Raising a lower bound with dressed operators: 6 electrons in 5 orbitals of vinyl acetate with its C4–C5 bond stretched to 1.70 Å

Vinyl acetate (C₄H₆O₂, SMILES C=COC(C)=O, with its heavy atoms numbered from the left), with its C4–C5 bond stretched from 1.50 to 1.70 Å. Bond lengths in Å: C5–H11 1.09. We keep 6 electrons in 5 localized RHF/6-31G orbitals, and freeze the other 40. Filled in the mean field: 1 = σ(C5–H11), 2 = p(O6), 3 = σ(C4–C5). Empty: 4 = σ*(C4–C5), 5 = σ*(C5–H11).

Let a_p and b_p remove an up and a down electron from orbital p, and E_pq = a_p†a_q + b_p†b_q. Then H = Σ h_pq E_pq + ½ Σ (pq|rs) (E_pq E_rs − δ_qr E_ps) is defined by these rounded integrals, with h_pq = h_qp and (pq|rs) = (qp|rs) = (rs|pq). Any others are set to zero. That can drop small repulsion integrals, apart from their mean field, which we add to h. With that and the rounding, this H is only a model of the active space. Energies are in millihartree.
h11 = −2490, h22 = −2210, h33 = −2683, h44 = −1996, h55 = −1604, h12 = 23, h13 = −125, h14 = 81, h15 = −189, h23 = −65, h24 = −47, h25 = 4, h34 = 17, h35 = −40, h45 = 40
(11|11) = 682, (11|22) = 182, (11|33) = 382, (11|44) = 412, (11|55) = 632, (22|22) = 732, (22|33) = 296, (22|44) = 303, (22|55) = 181, (33|33) = 641, (33|44) = 590, (33|55) = 379, (44|44) = 591, (44|55) = 411, (55|55) = 635
(13|13) = 16, (14|14) = 22, (15|15) = 157, (23|23) = 5, (24|24) = 20, (34|34) = 155, (35|35) = 15, (45|45) = 21
(11|13) = 15, (11|14) = −8, (11|23) = −17, (11|24) = 31, (11|25) = −7, (11|34) = −94, (11|35) = 24, (11|45) = −11, (22|14) = −10, (22|15) = 20, (22|23) = 21, (22|24) = −71, (22|25) = 9, (22|34) = 57, (33|12) = −6, (33|13) = 20, (33|14) = −30, (33|15) = 81, (33|24) = 37, (33|34) = 40, (33|45) = −10, (44|13) = 15, (44|14) = −23, (44|15) = 97, (44|24) = 37, (44|34) = 6, (55|13) = 9, (55|15) = −20, (55|23) = −17, (55|24) = 31, (55|25) = −6, (55|34) = −97, (55|35) = 19, (55|45) = −5
(13|14) = −17, (13|15) = 9, (13|34) = −7, (13|35) = 13, (13|45) = −14, (14|15) = −7, (14|35) = −13, (14|45) = 18, (15|23) = −5, (15|24) = 10, (15|34) = −39, (15|35) = −6, (15|45) = 6, (23|34) = 20, (24|34) = −9, (35|45) = −16

E₀ is the lowest energy of this finite-basis H for 6 electrons with total spin 0. ⟨H⟩ is linear in the moments γ_pq = ⟨E_pq⟩ and Γ(pq|rs) = ⟨E_pq E_rs⟩ − δ_qr γ_ps, the spin-free one- and two-electron reduced density matrices (RDMs). As H is real, we can take the state to be real, with γ_pq = γ_qp and Γ(pq|rs) = Γ(rs|pq) = Γ(qp|sr). Minimizing ⟨H⟩ over all values of the moments that meet a chosen set of necessary conditions is a semidefinite program, and gives a lower bound (the variational 2-RDM method, or bootstrap).

Our operators are the excitations E_pq, the triplet excitations M_pq = √6 b_p†a_q, the singlet pairs S_pq = b_q a_p + b_p a_q, the triplet pairs T_pq = √6 a_q a_p, the hole pairs S† and T†, and c_p = √2 a_p and c†. The square roots only clear fractions. Averaging a state over all directions of its spin leaves γ and Γ unchanged, so we always do so, for trial states too. Then γ and Γ determine the averages of our operators' products. Normal ordering gives
⟨E_pq†E_rs⟩ = δ_pr γ_qs + Γ(qp|rs)
⟨S_pq†S_rs⟩ = Γ(pr|qs) + Γ(ps|qr)
⟨T_pq†T_rs⟩ = Γ(pr|qs) − Γ(ps|qr)
For holes, add 2δ_pq w_rs + 2δ_rs w_pq − δ_ps w_rq − δ_rq w_ps to each Γ(pq|rs), where w = δ − γ.

The N-representability conditions that we impose are:
- Sum rules, two for the number of electrons and one for the total spin: Σ γ_pp = 6, Σ_r Γ(pq|rr) = 5γ_pq and Σ_r Γ(pr|rq) = −γ_pq.
- Box bounds: 0 ≤ γ_pp ≤ 2, 0 ≤ Γ(pp|qq) ≤ 4, and any other γ is within ±1 and Γ within ±2.
- ⟨A†A⟩ ≥ 0 for each single operator A above.
- The square O†O has ⟨O†O⟩ ≥ 0 for every real combination O of the operators in a chosen basis, so that their moment matrix ⟨A†B⟩ is positive semidefinite. It has a block for each type of operator, and the constant 1 counts as type E. Complete blocks give the P (S, T), Q (S†, T†) and G (E, M) conditions.

This H is small enough to diagonalize, so we do that first. To make a trial state, we take the main kets of the exact lowest state, and optimize and round their amplitudes. This trial state, which we don't normalize, gives an upper bound. In its kets, pq creates the singlet pair a_p†b_q† + a_q†b_p†, and pp creates a_p†b_p†.
ψ = 500|11 22 33⟩ − 54|11 22 44⟩ − 45|22 33 55⟩ − 6|11 23 44⟩ − 6|13 22 45⟩ − 5|11 33 44⟩ − 5|22 33 44⟩ + 5|22 44 55⟩ − 4|13 22 55⟩ + 4|15 22 34⟩ − 3|11 22 55⟩ − 3|13 22 44⟩ − 3|15 24 33⟩
Its energy is U ≈ −9347.261, and its correlation energy, counted from its first ket, is 34. The orbitals hold 1.98, 2.00, 1.98, 0.03 and 0.02 electrons, each rounded separately. By the gap we mean U minus the lower bound, and by a gain or loss a rise or fall of the lower bound. We also solve with complete blocks beforehand, and use that bound and E₀ to judge our progress and decide when to stop.

We start with these operators in the basis:
Complete blocks: M, S†, T
The bound is then −9376.59.

The solver's cost grows with the size of the moment matrix, so here we add dressed operators: fixed combinations of up to 7 terms, each of which takes only one row. To find candidates, we take the matrix that each block would have if it were complete, as 1 − θ times its value at the minimizer plus θ times its value in ψ. We search it for small submatrices with a negative eigenvalue, and round the lowest eigenvectors of the most promising. There are three ways to use each: imposing only its own square, adding it to the basis as one operator, so that it can mix with the others in its block, and adding each of its terms separately. Each way includes the one before. At each step we try each candidate as one operator, and keep the one that gains most. Afterwards we compare the three ways for the winner and a random sample of the others. Choices are made before rounding, and ties or very near ties are broken arbitrarily. Gains, losses and computed bounds follow from the rounded gaps, so a very small gain or loss shows as zero. Moments, matrix entries, weights and other diagnostics are each rounded from unrounded values, so they can disagree in the last digits, or show as zero when small. Numbers are computed in floating point unless they are called proved. Proved bounds are rounded outwards, and the windows between them come from the printed numbers, as do percentages. By the minimizer we mean the optimal moments, taken near their analytic centre if they aren't unique.

The dual solution is a certificate: it writes ⟨H⟩ as the bound plus nonnegative terms, such as weighted squares. A term's slack is its value in ψ, so the slacks add up to the gap and show where the bound, or ψ, falls short. In a tight certificate, an operator's square can therefore have a large weight only if the operator nearly annihilates ψ. A certificate's split into squares isn't unique, so squares that we quote in different places can come from different splits.

Step 1. The gap is 29.33. We try 11 candidates, and show 5.
Slack in each block or other part of the certificate, leaving out any that rounds to zero: single operators 0.1, M 19.7, S† 5.6, T 3.9.
Terms with most slack, taking at most one from each block: the square of M35 − 0.47 M25 − 0.33 M31 + 0.28 M15 + … with weight 77 has 9; the square of T45 − 0.66 T35 − 0.59 T14 + 0.13 T13 + … with weight 23 has 3.8; the square of S11† − 0.75 S14† − 0.62 S15† + 0.56 S13† + … with weight 72 has 2.3.
The minimizer has γ55 = 0.040 (0.018 in ψ) and γ44 = 0.040 (0.025 in ψ). For A = T15† and B = T24†,
⟨A†A⟩ = 6 − 3γ11 − 3γ55 + Γ(11|55) − Γ(15|51) = 0
⟨A†B⟩ = Γ(12|54) − Γ(14|52) = 0.00051, ⟨B†B⟩ = 6 − 3γ22 − 3γ44 + Γ(22|44) − Γ(24|42) = 0
So O = A − B has ⟨O†O⟩ = −0.0010, against 0.0016 in ψ.
θ | O | ⟨O†O⟩ | in ψ | gain from its square | as one operator | as separate terms
0 | E34 − 0.5 E15 − 0.3 E51 | −0.18 | 0.13 | 9.63 | 9.63 | 12.56
0.7 | E15 − E34 − 0.2 E43 + 0.2 E51 | −0.42 | 0.024 | 19.04 | 19.04 | 19.50
0 | E15 − 0.3 E43 + 0.1 E51 | −0.15 | 0.15 | 7.03 | 7.03 | 16.47
0 | T15† − T24† | −0.0010 | 0.0016 | 0.00 | 0.00 | 0.00
0.7 | T23† + T24† | −0.00095 | 0 | 0.01 | 0.01 | 0.01
We keep E15 − E34 − 0.2 E43 + 0.2 E51. To see why E15 and E51 go together, note that E15|22 33 55⟩ = E51|11 22 33⟩. These kets have amplitudes −45 and 500 in ψ, so they cancel in E15 + 0.09 E51. Its square averages to 0.0020 in ψ, against 0.018 for E15 alone.

Step 2. The gap is 10.29. We try 12 candidates, and show 5.
Slack by part: single operators 0.3, E 1.6, M 6.5, S† 1.8, T 0.1.
The minimizer has Γ(15|15) = −0.218 (−0.18 in ψ; coefficient 157 in ⟨H⟩, counting every term with this moment), Γ(45|45) = −0.001 (0.003 in ψ; coefficient 21 in ⟨H⟩), Γ(55|55) = 0.0134 (0.0164 in ψ), Γ(11|11) = 1.97, Γ(13|13) = 0.01, Γ(14|14) = −0.04, Γ(33|33) = 1.97, Γ(34|34) = −0.22, Γ(35|35) = −0.020 and Γ(44|44) = 0.020. For O = S55 + 0.7 S44 + 0.1 S11 + 0.1 S33,
⟨O†O⟩ = 2Γ(55|55) + 0.98Γ(44|44) + 0.02Γ(11|11) + 0.02Γ(33|33) + 2.8Γ(45|45) + 0.4Γ(15|15) + 0.4Γ(35|35) + 0.28Γ(14|14) + 0.28Γ(34|34) + 0.04Γ(13|13) = 0.125 (diagonal) − 0.170 (cross terms) = −0.045, against 0.0033 in ψ.
θ | O | ⟨O†O⟩ | in ψ | gain from its square | as one operator | as separate terms
0 | E15 + 0.8 E24 + 0.2 E51 + 0.1 E42 − 0.1 E43 | −0.075 | 0.041 | 1.15 | 1.76 | 3.01
0 | E24 + 0.7 E15 + 0.2 E51 | −0.045 | 0.034 | 0.76 | 1.56 | 2.53
0.7 | E15 + E24 + 0.1 E51 + 0.05 E42 | −0.052 | 0.0049 | 1.35 | 2.69 | 2.76
0 | S55 + 0.7 S44 + 0.1 S11 + 0.1 S33 | −0.045 | 0.0033 | 0.68 | 0.68 | 1.07
0 | T24† + 0.7 T34† + 0.5 T23† | −0.045 | 0.0007 | 0.61 | 0.61 | 0.69
We keep E15 + E24 + 0.1 E51 + 0.05 E42. Since E24 puts an electron into the nearly full p(O6), it nearly annihilates ψ, and its square averages to only 0.0008 there.

Step 3. The gap is 7.60. We try 8 candidates, and show 5.
Slack by part: single operators 0.3, E 0.7, M 4.7, S† 1.6, T 0.3.
Terms with most slack: the square of M45 + 0.46 M35 + 0.36 M21 − 0.34 M11 + … with weight 50 has 2.6; the square of E15 − 0.63 E34 + 0.37 E24 + 0.16 E51 + … with weight 110 has 0.8; the square of S15† − 0.98 S11† + 0.81 S34† − 0.44 S13† + … with weight 75 has 0.7.
The off-diagonal moments that lower the minimizer's energy most, relative to ψ, are Γ(15|15) = −0.22 (−0.18 in ψ; coefficient 157 in ⟨H⟩), Γ(15|34) = 0.11 (0.06 in ψ; coefficient −78 in ⟨H⟩) and Γ(22|34) = −0.032 (0.000 in ψ; coefficient 114 in ⟨H⟩).
The minimizer has Γ(15|15) = −0.216 (−0.18 in ψ; coefficient 157 in ⟨H⟩), Γ(55|55) = 0.010 (0.016 in ψ) and Γ(11|11) = 1.97. For O = S55 + 0.1 S11,
⟨O†O⟩ = 2Γ(55|55) + 0.02Γ(11|11) + 0.4Γ(15|15) = 0.020 + 0.039 − 0.086 = −0.027, against 0.0011 in ψ.
θ | O | ⟨O†O⟩ | in ψ | gain from its square | as one operator | as separate terms
0 | E55 − 0.9 E44 + 0.7 E11 − 0.7 E33 − 0.4 E15 − 0.3 E34 | −0.060 | 0.010 | 1.55 | 1.63 | 2.62
0 | E55 − 0.9 E44 + 0.7 E11 − 0.7 E33 | −0.050 | 0.0075 | 0.90 | 1.09 | 1.50
0.7 | E55 + 0.9 E11 − 0.9 E33 − 0.9 E44 | −0.056 | 0.0035 | 0.98 | 1.18 | 1.50
0 | S55 + 0.1 S11 | −0.027 | 0.0011 | 1.13 | 1.13 | 1.13
0 | T23† + T24† | −0.022 | 0 | 0.18 | 0.18 | 0.19
We keep E55 − 0.9 E44 + 0.7 E11 − 0.7 E33 − 0.4 E15 − 0.3 E34. The sum E33 + E44 counts the electrons in σ(C4–C5) and σ*(C4–C5) together, and that number fluctuates much less than its parts: its variance is 0.0015 in ψ, against 0.047 for E33 alone.

Step 4. The gap is 5.97. We try 9 candidates, and show 6.
The minimizer has Γ(22|34) = −0.031 (0.000 in ψ; coefficient 114 in ⟨H⟩) and Γ(23|42) = 0.017 (0.000 in ψ; coefficient 0 in ⟨H⟩). For A = T23† and B = T24†,
⟨A†A⟩ = 6 − 3γ22 − 3γ33 + Γ(22|33) − Γ(23|32) = 0
⟨A†B⟩ = −3γ34 + Γ(22|34) − Γ(23|42) = −0.012, ⟨B†B⟩ = 6 − 3γ22 − 3γ44 + Γ(22|44) − Γ(24|42) = 0
So O = A + B has ⟨O†O⟩ = −0.024, against 0 in ψ.
θ | O | ⟨O†O⟩ | in ψ | gain from its square | as one operator | as separate terms
0 | E45 − 0.8 E31 | −0.015 | 0.015 | 0.68 | 0.70 | 0.71
0.7 | E34 − 0.4 E11 + 0.4 E15 + 0.4 E22 − 0.4 E55 + 0.1 E43 | −0.017 | 0.0007 | 0.81 | 1.36 | 1.96
0.7 | E15 + 0.9 E34 + 0.07 E43 + 0.06 E51 | −0.011 | 0.0003 | 0.25 | 0.82 | 1.46
0 | S55 + 0.9 S44 + 0.1 S11 + 0.1 S33 | −0.051 | 0.0027 | 0.42 | 0.42 | 0.50
0 | T23† + T24† | −0.024 | 0 | 0.43 | 0.43 | 0.43
0 | T23† + T24† + 0.3 T15† | −0.025 | 0.0001 | 0.27 | 0.27 | 0.44
We keep E34 − 0.4 E11 + 0.4 E15 + 0.4 E22 − 0.4 E55 + 0.1 E43. The sum E11 + E55 counts the electrons in σ(C5–H11) and σ*(C5–H11) together, and that number fluctuates much less than its parts: its variance is 0.00073 in ψ, against 0.034 for E55 alone.

Step 5. The gap is 4.61. We try 12 candidates, and show 6.
Slack by part: single operators 0.20, E 1.04, M 1.73, S† 1.12, T 0.52.
The minimizer has Γ(45|45) = −0.008 (0.003 in ψ; coefficient 21 in ⟨H⟩), Γ(35|35) = −0.05 (−0.01 in ψ; coefficient 15 in ⟨H⟩), Γ(11|11) = 1.98, Γ(13|13) = 0.01, Γ(14|14) = −0.05, Γ(15|15) = −0.19, Γ(33|33) = 1.97, Γ(34|34) = −0.22, Γ(44|44) = 0.027 and Γ(55|55) = 0.018. For O = S44 + S55 + 0.1 S11 + 0.1 S33,
⟨O†O⟩ = 2Γ(44|44) + 2Γ(55|55) + 0.02Γ(11|11) + 0.02Γ(33|33) + 4Γ(45|45) + 0.4Γ(14|14) + 0.4Γ(34|34) + 0.4Γ(15|15) + 0.4Γ(35|35) + 0.04Γ(13|13) = 0.169 (diagonal) − 0.236 (cross terms) = −0.067, against 0.0039 in ψ.
θ | O | ⟨O†O⟩ | in ψ | gain from its square | as one operator | as separate terms
0 | E13 − 0.8 E54 | −0.015 | 0.015 | 0.39 | 0.39 | 0.40
0 | E13 − E31 + 0.8 E45 − 0.5 E54 | −0.035 | 0.023 | 0.45 | 0.53 | 0.71
0 | E45 − 0.9 E31 + 0.4 E13 | −0.023 | 0.018 | 0.54 | 0.58 | 0.63
0.7 | S55 + 0.9 S44 + 0.1 S11 + 0.1 S33 | −0.063 | 0.0027 | 0.45 | 0.45 | 0.49
0 | S44 + S55 + 0.1 S11 + 0.1 S33 | −0.067 | 0.0039 | 0.42 | 0.42 | 0.49
0 | T15† + 0.8 T23† − 0.7 T14† − 0.6 T25† + 0.5 T12† + 0.5 T35† | −0.020 | 0.027 | 0.06 | 0.06 | 0.21
We keep E45 − 0.9 E31 + 0.4 E13. Since E13 puts an electron into the nearly full σ(C5–H11), it nearly annihilates ψ, and its square averages to only 0.019 there.

Step 6. The gap is 4.03. We try 13 candidates, and show 6.
Terms with most slack: the square of E34 − 0.95 E45 + 0.86 E31 − 0.83 E15 + … with weight 35 has 0.8; the square of M11 − 0.38 M21 + 0.21 M34 − 0.21 M55 + … with weight 81 has 0.8.
The minimizer has γ55 = 0.0191 (0.0177 in ψ). For A = T15† and B = T23†,
⟨A†A⟩ = 6 − 3γ11 − 3γ55 + Γ(11|55) − Γ(15|51) = 0.0002
⟨A†B⟩ = Γ(12|53) − Γ(13|52) = −0.0037, ⟨B†B⟩ = 6 − 3γ22 − 3γ33 + Γ(22|33) − Γ(23|32) = 0.0004
So O = A + B has ⟨O†O⟩ = −0.0068, against 0.0016 in ψ.
θ | O | ⟨O†O⟩ | in ψ | gain from its square | as one operator | as separate terms
0 | E15 − 0.6 E24 − 0.5 E34 − 0.3 E35 − 0.1 E43 + 0.1 E51 | −0.0081 | 0.0019 | 0.29 | 0.45 | 0.75
0.7 | E15 − 0.8 E24 + 0.08 E51 − 0.02 E43 | −0.0056 | 0.00020 | 0.19 | 0.39 | 0.70
0.7 | S55 + 0.9 S44 + 0.1 S11 + 0.1 S33 | −0.064 | 0.0027 | 0.39 | 0.39 | 0.43
0 | S55 + 0.4 S44 + 0.1 S11 | −0.015 | 0.011 | 0.13 | 0.13 | 0.22
0 | T15† + T23† | −0.0068 | 0.0016 | 0.00 | 0.00 | 0.00
0.7 | T23† + 0.6 T15† | −0.0039 | 0.00059 | 0.00 | 0.00 | 0.00
We keep E15 − 0.6 E24 − 0.5 E34 − 0.3 E35 − 0.1 E43 + 0.1 E51. Note that E34|11 22 44⟩ = E43|11 22 33⟩. These kets have amplitudes −54 and 500 in ψ, so they cancel in E34 + 0.11 E43. Its square averages to 0.0019 in ψ, against 0.025 for E34 alone.

Step 7. The gap is 3.58. We try 13 candidates, and show 5.
The minimizer has Γ(13|45) = 0.019 (0.013 in ψ; coefficient −28 in ⟨H⟩) and Γ(45|45) = −0.010 (0.003 in ψ; coefficient 21 in ⟨H⟩). For A = E13, B = E54, C = E35 and D = E45,
⟨A†A⟩ = γ33 + Γ(13|31) = 0.0163
⟨A†B⟩ = Γ(13|45) = 0.0194, ⟨B†B⟩ = γ44 + Γ(45|54) = 0.0268
⟨A†C⟩ = Γ(13|53) = 0.0003, ⟨B†C⟩ = Γ(35|45) = 0.0049, ⟨C†C⟩ = γ55 + Γ(35|53) = 0.0046
⟨A†D⟩ = Γ(13|54) = 0, ⟨B†D⟩ = Γ(45|45) = −0.0104, ⟨C†D⟩ = Γ(35|54) = 0.0007, ⟨D†D⟩ = γ55 + Γ(45|54) = 0.018
So O = A − B + 0.7C − 0.5D has ⟨O†O⟩ = −0.0063, against 0.026 in ψ.
θ | O | ⟨O†O⟩ | in ψ | gain from its square | as one operator | as separate terms
0 | E13 − 0.9 E55 − 0.8 E11 + 0.8 E33 + 0.8 E44 − 0.8 E54 − 0.5 E45 | −0.019 | 0.020 | 0.26 | 0.42 | 0.92
0 | E13 − E54 + 0.7 E35 − 0.5 E45 | −0.0063 | 0.026 | 0.07 | 0.16 | 0.38
0.7 | E34 − 0.9 E25 − 0.8 E15 − 0.5 E35 + 0.13 E43 − 0.1 E51 − 0.02 E42 | −0.0063 | 0.00026 | 0.01 | 0.05 | 0.35
0.7 | S55 + 0.9 S44 + 0.1 S11 + 0.1 S33 | −0.066 | 0.0027 | 0.40 | 0.40 | 0.50
0 | S44 + S55 + 0.1 S11 + 0.1 S33 | −0.071 | 0.0039 | 0.38 | 0.38 | 0.50
We keep E13 − 0.9 E55 − 0.8 E11 + 0.8 E33 + 0.8 E44 − 0.8 E54 − 0.5 E45. The sum E33 + E44 counts the electrons in σ(C4–C5) and σ*(C4–C5) together, and that number fluctuates much less than its parts: its variance is 0.0015 in ψ, against 0.049 for E44 alone.

Step 8. The gap is 3.16. We try 13 candidates, and show 4.
Slack by part: single operators 0.09, E 1.18, M 1.32, S† 0.44, T 0.13.
The minimizer has Γ(45|45) = −0.013 (0.003 in ψ; coefficient 21 in ⟨H⟩), Γ(33|33) = 1.97, Γ(34|34) = −0.226, Γ(35|35) = −0.03, Γ(44|44) = 0.027 and Γ(55|55) = 0.019. For O = S44 + 0.6 S55 + 0.1 S33,
⟨O†O⟩ = 2Γ(44|44) + 0.72Γ(55|55) + 0.02Γ(33|33) + 2.4Γ(45|45) + 0.4Γ(34|34) + 0.24Γ(35|35) = 0.054 + 0.014 + 0.039 − 0.031 − 0.090 − 0.007 = −0.021, against 0.019 in ψ.
θ | O | ⟨O†O⟩ | in ψ | gain from its square | as one operator | as separate terms
0.7 | E34 − 0.9 E25 + 0.11 E43 − 0.03 E51 − 0.01 E42 | −0.0042 | 0.00011 | 0.01 | 0.02 | 0.49
0.7 | S55 + 0.9 S44 + 0.1 S11 + 0.1 S33 | −0.071 | 0.0027 | 0.66 | 0.66 | 0.67
0 | S44 + 0.6 S55 + 0.1 S33 | −0.021 | 0.019 | 0.23 | 0.23 | 0.32
0 | T34† + 0.9 T12† | −0.0048 | 0.0016 | 0.01 | 0.01 | 0.01
We keep S55 + 0.9 S44 + 0.1 S11 + 0.1 S33. Note that S44|11 22 44⟩ = S33|11 22 33⟩. These kets have amplitudes −54 and 500 in ψ, so they cancel in S44 + 0.11 S33. Its square averages to 0.0022 in ψ, against 0.048 for S44 alone.

Step 9. The gap is 2.503. We try 14 candidates, and show 5.
Terms with most slack: the square of E13 − 0.97 E55 + 0.85 E44 − 0.8 E11 + … with weight 44 has 0.6; the square of M44 − 0.91 M34 − 0.68 M11 − 0.57 M33 + … with weight 15 has 0.30.
The minimizer has Γ(14|33) = 0.023 (0.000 in ψ; coefficient −60 in ⟨H⟩) and γ44 = 0.0285 (0.0254 in ψ). For A = T34†, B = T12†, C = T25† and D = T13†,
⟨A†A⟩ = 6 − 3γ33 − 3γ44 + Γ(33|44) − Γ(34|43) = 0
⟨A†B⟩ = Γ(13|24) − Γ(14|23) = −0.0037, ⟨B†B⟩ = 6 − 3γ11 − 3γ22 + Γ(11|22) − Γ(12|21) = 0.001
⟨A†C⟩ = Γ(23|54) − Γ(24|53) = 0.0031, ⟨B†C⟩ = 3γ15 + Γ(12|25) − Γ(15|22) = −0.001, ⟨C†C⟩ = 6 − 3γ22 − 3γ55 + Γ(22|55) − Γ(25|52) = 0.002
⟨A†D⟩ = 3γ14 + Γ(13|34) − Γ(14|33) = −0.002, ⟨B†D⟩ = −3γ23 + Γ(11|23) − Γ(12|31) = −0.003, ⟨C†D⟩ = Γ(12|35) − Γ(15|32) = 0.001, ⟨D†D⟩ = 6 − 3γ11 − 3γ33 + Γ(11|33) − Γ(13|31) = 0.009
So O = A + 0.7B − 0.4C + 0.3D has ⟨O†O⟩ = −0.0082, against 0.0015 in ψ.
θ | O | ⟨O†O⟩ | in ψ | gain from its square | as one operator | as separate terms
0 | E34 − 0.8 E25 − 0.4 E35 + 0.12 E43 − 0.03 E51 | −0.0039 | 0.00075 | 0.008 | 0.031 | 0.403
0.7 | S55 − 0.8 S34 + 0.1 S11 + 0.1 S24 | −0.016 | 0.0025 | 0.100 | 0.122 | 0.124
0.7 | S55 − 0.8 S34 + 0.1 S11 | −0.016 | 0.0026 | 0.095 | 0.119 | 0.120
0 | T34† + 0.7 T12† − 0.4 T25† + 0.3 T13† | −0.0082 | 0.0015 | 0.018 | 0.018 | 0.047
0 | T34† + 0.8 T12† | −0.0050 | 0.0016 | 0.007 | 0.007 | 0.010
We keep S55 − 0.8 S34 + 0.1 S11 + 0.1 S24. Note that S55|22 33 55⟩ = S11|11 22 33⟩. These kets have amplitudes −45 and 500 in ψ, so they cancel in S55 + 0.09 S11. Its square averages to 0.00066 in ψ, against 0.033 for S55 alone.

Step 10. The gap is 2.381. We try 13 candidates, and show 4.
The minimizer has Γ(25|34) = 0.021 (0.000 in ψ; coefficient 0 in ⟨H⟩) and Γ(34|34) = −0.224 (−0.213 in ψ; coefficient 155 in ⟨H⟩). For A = E34, B = E25, C = E43 and D = E51,
⟨A†A⟩ = γ44 + Γ(34|43) = 0.0274
⟨A†B⟩ = Γ(25|43) = 0.0004, ⟨B†B⟩ = γ55 + Γ(25|52) = 0.0012
⟨A†C⟩ = Γ(34|34) = −0.224, ⟨B†C⟩ = Γ(25|34) = 0.021, ⟨C†C⟩ = γ33 + Γ(34|43) = 1.97
⟨A†D⟩ = Γ(15|34) = 0.062, ⟨B†D⟩ = Γ(15|25) = −0.005, ⟨C†D⟩ = Γ(15|43) = −0.01, ⟨D†D⟩ = γ11 + Γ(15|51) = 1.98
So O = A − 0.9B + 0.12C − 0.03D has ⟨O†O⟩ = −0.0044, against 0.00067 in ψ.
θ | O | ⟨O†O⟩ | in ψ | gain from its square | as one operator | as separate terms
0 | E34 − 0.9 E25 − 0.7 E15 − 0.6 E35 + 0.14 E43 − 0.1 E51 | −0.0079 | 0.0018 | 0.015 | 0.055 | 0.402
0 | E34 − 0.9 E25 + 0.12 E43 − 0.03 E51 | −0.0044 | 0.00067 | 0.006 | 0.013 | 0.329
0.7 | E25 − E34 − 0.11 E43 + 0.03 E51 | −0.0045 | 0.00038 | 0.006 | 0.014 | 0.329
0.7 | S44 + 0.6 S15 + 0.11 S33 − 0.03 S23 + 0.01 S11 − 0.01 S13 + 0.01 S22 | −0.0066 | 0.00087 | 0.060 | 0.076 | 0.108
We keep S44 + 0.6 S15 + 0.11 S33 − 0.03 S23 + 0.01 S11 − 0.01 S13 + 0.01 S22.

Step 11. The gap is 2.305. We try 14 candidates, and show 5.
The minimizer has Γ(25|34) = 0.016 (0.000 in ψ; coefficient 0 in ⟨H⟩) and Γ(34|34) = −0.225 (−0.213 in ψ; coefficient 155 in ⟨H⟩). For A = E34, B = E25, C = E43 and D = E51,
⟨A†A⟩ = γ44 + Γ(34|43) = 0.0276
⟨A†B⟩ = Γ(25|43) = 0.0006, ⟨B†B⟩ = γ55 + Γ(25|52) = 0.0010
⟨A†C⟩ = Γ(34|34) = −0.225, ⟨B†C⟩ = Γ(25|34) = 0.016, ⟨C†C⟩ = γ33 + Γ(34|43) = 1.97
⟨A†D⟩ = Γ(15|34) = 0.061, ⟨B†D⟩ = Γ(15|25) = −0.004, ⟨C†D⟩ = Γ(15|43) = −0.01, ⟨D†D⟩ = γ11 + Γ(15|51) = 1.98
So O = A − 0.8B + 0.12C − 0.03D has ⟨O†O⟩ = −0.0034, against 0.00067 in ψ.
θ | O | ⟨O†O⟩ | in ψ | gain from its square | as one operator | as separate terms
0 | E34 − 0.9 E15 − 0.8 E25 − 0.6 E35 + 0.15 E43 − 0.1 E51 − 0.03 E42 | −0.0094 | 0.0010 | 0.018 | 0.056 | 0.415
0 | E34 − 0.8 E25 + 0.12 E43 − 0.03 E51 | −0.0034 | 0.00067 | 0.004 | 0.008 | 0.327
0.7 | E34 − 0.8 E15 − 0.8 E25 − 0.6 E35 + 0.13 E43 − 0.1 E51 − 0.02 E42 | −0.0085 | 0.00029 | 0.018 | 0.066 | 0.415
0.7 | S55 − 0.2 S45 + 0.09 S11 − 0.007 S13 + 0.007 S33 | −0.00042 | 0.000047 | 0.001 | 0.004 | 0.011
0 | T34† + 0.1 T14† | −0.0010 | 0.0010 | 0.068 | 0.068 | 0.069
We keep T34† + 0.1 T14†.

Step 12. The gap is 2.237. We try 15 candidates, and show 6.
Slack by part: single operators 0.09, E 0.97, M 0.47, S 0.03, S† 0.45, T 0.13, T† 0.10.
θ | O | ⟨O†O⟩ | in ψ | gain from its square | as one operator | as separate terms
0.7 | E34 − 0.8 E25 − 0.5 E15 − 0.5 E35 + 0.13 E43 − 0.07 E51 − 0.02 E42 | −0.0077 | 0.00031 | 0.018 | 0.037 | 0.378
0 | E24 − 0.8 E15 − 0.06 E51 − 0.01 E11 | −0.0021 | 0.00070 | 0.059 | 0.109 | 0.385
0 | S44 − 0.4 S45 + 0.11 S33 − 0.03 S23 + 0.02 S11 + 0.02 S22 | −0.0011 | 0.0010 | 0.007 | 0.016 | 0.039
0.7 | S55 + 0.09 S11 − 0.014 S13 + 0.007 S33 | −0.00055 | 0.000029 | 0.004 | 0.008 | 0.016
0 | T15† + T23† | −0.0042 | 0.0016 | 0.001 | 0.010 | 0.042
0.7 | T23† + 0.7 T15† − 0.5 T34† | −0.0033 | 0.00037 | 0.001 | 0.006 | 0.043
We keep E24 − 0.8 E15 − 0.06 E51 − 0.01 E11.

Step 13. The gap is 2.128. We try 15 candidates, and show 5.
θ | O | ⟨O†O⟩ | in ψ | gain from its square | as one operator | as separate terms
0 | E34 − 0.9 E25 + 0.1 E43 − 0.03 E51 | −0.0035 | 0.00049 | 0.004 | 0.017 | 0.333
0.7 | E25 − 0.94 E34 − 0.1 E43 + 0.03 E51 | −0.0040 | 0.00036 | 0.005 | 0.016 | 0.333
0 | S44 − 0.5 S45 − 0.4 S15 − 0.2 S55 + 0.11 S33 − 0.03 S23 + 0.02 S22 | −0.0027 | 0.0013 | 0.014 | 0.022 | 0.063
0 | T15† + T23† | −0.0057 | 0.0016 | 0.001 | 0.013 | 0.058
0 | T15† − 0.7 T34† | −0.0010 | 0.00077 | 0.039 | 0.049 | 0.060
We keep T15† − 0.7 T34†.

Step 14. The gap is 2.079. We try 16 candidates, and show 6.
θ | O | ⟨O†O⟩ | in ψ | gain from its square | as one operator | as separate terms
0 | E34 − 0.7 E25 − 0.4 E35 + 0.1 E43 − 0.03 E51 + 0.01 E11 | −0.0052 | 0.0010 | 0.019 | 0.040 | 0.434
0 | E25 − E34 − 0.1 E43 + 0.03 E51 | −0.0041 | 0.00049 | 0.006 | 0.014 | 0.325
0 | E15 − 0.4 E14 + 0.2 E34 + 0.09 E51 | −0.0010 | 0.00050 | 0.011 | 0.051 | 0.424
0 | E11 − E33 − E44 + E55 + 0.7 E35 | −0.0034 | 0.0039 | 0.012 | 0.249 | 0.465
0 | S44 − 0.5 S45 + 0.4 S34 − 0.2 S55 + 0.12 S33 − 0.03 S23 + 0.01 S22 | −0.0022 | 0.0016 | 0.011 | 0.015 | 0.041
0 | T15† + T24† | −0.0025 | 0.0016 | 0.005 | 0.008 | 0.021
We keep E11 − E33 − E44 + E55 + 0.7 E35. The sum E11 + E55 counts the electrons in σ(C5–H11) and σ*(C5–H11) together, and that number fluctuates much less than its parts: its variance is 0.00073 in ψ, against 0.034 for E11 alone.

Step 15. The gap is 1.830. We try 13 candidates, and show 6.
Terms with most slack: the square of E13 − 0.86 E55 − 0.82 E11 + 0.81 E33 + … with weight 40 has 0.58; the square of M11 + 0.59 M33 − 0.23 M44 + 0.22 M55 + … with weight 60 has 0.23.
θ | O | ⟨O†O⟩ | in ψ | gain from its square | as one operator | as separate terms
0 | E34 − 0.6 E25 + 0.12 E43 − 0.03 E51 + 0.01 E11 − 0.01 E42 | −0.0028 | 0.00081 | 0.006 | 0.009 | 0.257
0.7 | E15 − 0.6 E14 + 0.09 E51 − 0.03 E43 − 0.01 E41 + 0.01 E42 | −0.0031 | 0.00032 | 0.066 | 0.153 | 0.418
0 | E15 − 0.6 E14 + 0.1 E51 − 0.03 E43 | −0.0026 | 0.00084 | 0.050 | 0.147 | 0.304
0 | E15 + 0.3 E34 + 0.08 E51 | −0.00042 | 0.00038 | 0.013 | 0.069 | 0.167
0 | T15† + 0.9 T23† − 0.4 T25† − 0.3 T24† | −0.0055 | 0.0016 | 0.002 | 0.002 | 0.048
0.7 | T23† + 0.6 T15† − 0.5 T34† | −0.0036 | 0.00027 | 0.002 | 0.024 | 0.024
We keep E15 − 0.6 E14 + 0.09 E51 − 0.03 E43 − 0.01 E41 + 0.01 E42.

Step 16. The gap is 1.677. We try 15 candidates, and show 6.
θ | O | ⟨O†O⟩ | in ψ | gain from its square | as one operator | as separate terms
0 | E34 + 0.5 E25 − 0.4 E35 + 0.3 E15 + 0.1 E43 | −0.0021 | 0.00040 | 0.005 | 0.038 | 0.275
0.7 | E34 + 0.9 E25 + 0.3 E15 + 0.1 E43 − 0.01 E41 | −0.0021 | 0.00023 | 0.002 | 0.032 | 0.192
0 | S44 − 0.9 S55 + 0.1 S33 − 0.07 S11 − 0.03 S23 + 0.02 S22 | −0.00061 | 0.00060 | 0.000 | 0.000 | 0.007
0 | T15† + T23† | −0.0064 | 0.0016 | 0.002 | 0.007 | 0.013
0.7 | T23† + 0.7 T15† − 0.4 T34† − 0.1 T13† | −0.0051 | 0.00041 | 0.002 | 0.014 | 0.019
0 | T23† − 0.7 T34† | −0.00063 | 0.00070 | 0.008 | 0.011 | 0.013
We keep E34 + 0.5 E25 − 0.4 E35 + 0.3 E15 + 0.1 E43.

With 16 dressed operators, the bound is −9348.900 and the gap is 1.639. We stop here to keep the program small. The operators' squares alone would leave a gap of 5.29, and their separate terms (32 operators) would leave 1.291.
For comparison, a greedy search with up to 16 plain operators picks these, with the gap after each: E15, E43 and E51 → 12.86; E34 → 9.83; E24 → 7.57; E11, E33, E44 and E55 → 4.46; E42 → 3.91; E13, E31 and E45 → 2.932; E54 → 2.661; E35 → 2.480; E14 → 2.359.

Completing every block, which gives all of P, Q and G, would leave a gap of 1.188. Adding the T1 and T2 conditions as well, ⟨O†O + OO†⟩ ≥ 0 for every cubic O, would leave 0.158.

The sum-of-squares certificate for the conditions that we chose, rounded to rational numbers and verified in exact arithmetic, proves E₀ ≥ −9348.901. These are some of its main squares:
weight | operator | slack
123 | M34 + 0.33 M44 + 0.24 M33 + 0.22 M24 + … | 0.06
99 | S11† + 0.21 S33† − 0.12 S34† + 0.1 S15† + … | 0.03
87 | M11 + 0.57 M55 + 0.49 M33 + 0.41 M15 + … | 0.18
77 | M24 + 0.83 M23 − 0.25 M44 − 0.23 M21 + … | 0.04
51 | M15 + 0.27 M55 + 0.23 M44 − 0.15 M14 + … | 0.04
16 | S33† + 0.82 S23† + 0.29 S25† + 0.17 S15† + … | 0.01

With the trial state, we have proved −9348.901 ≤ E₀ ≤ −9347.261, a window of 1.640, or 4.8% of ψ's correlation energy. Our earlier diagonalization gave E₀ ≈ −9347.418, so the lower bound is off by 1.483 and the upper by 0.157.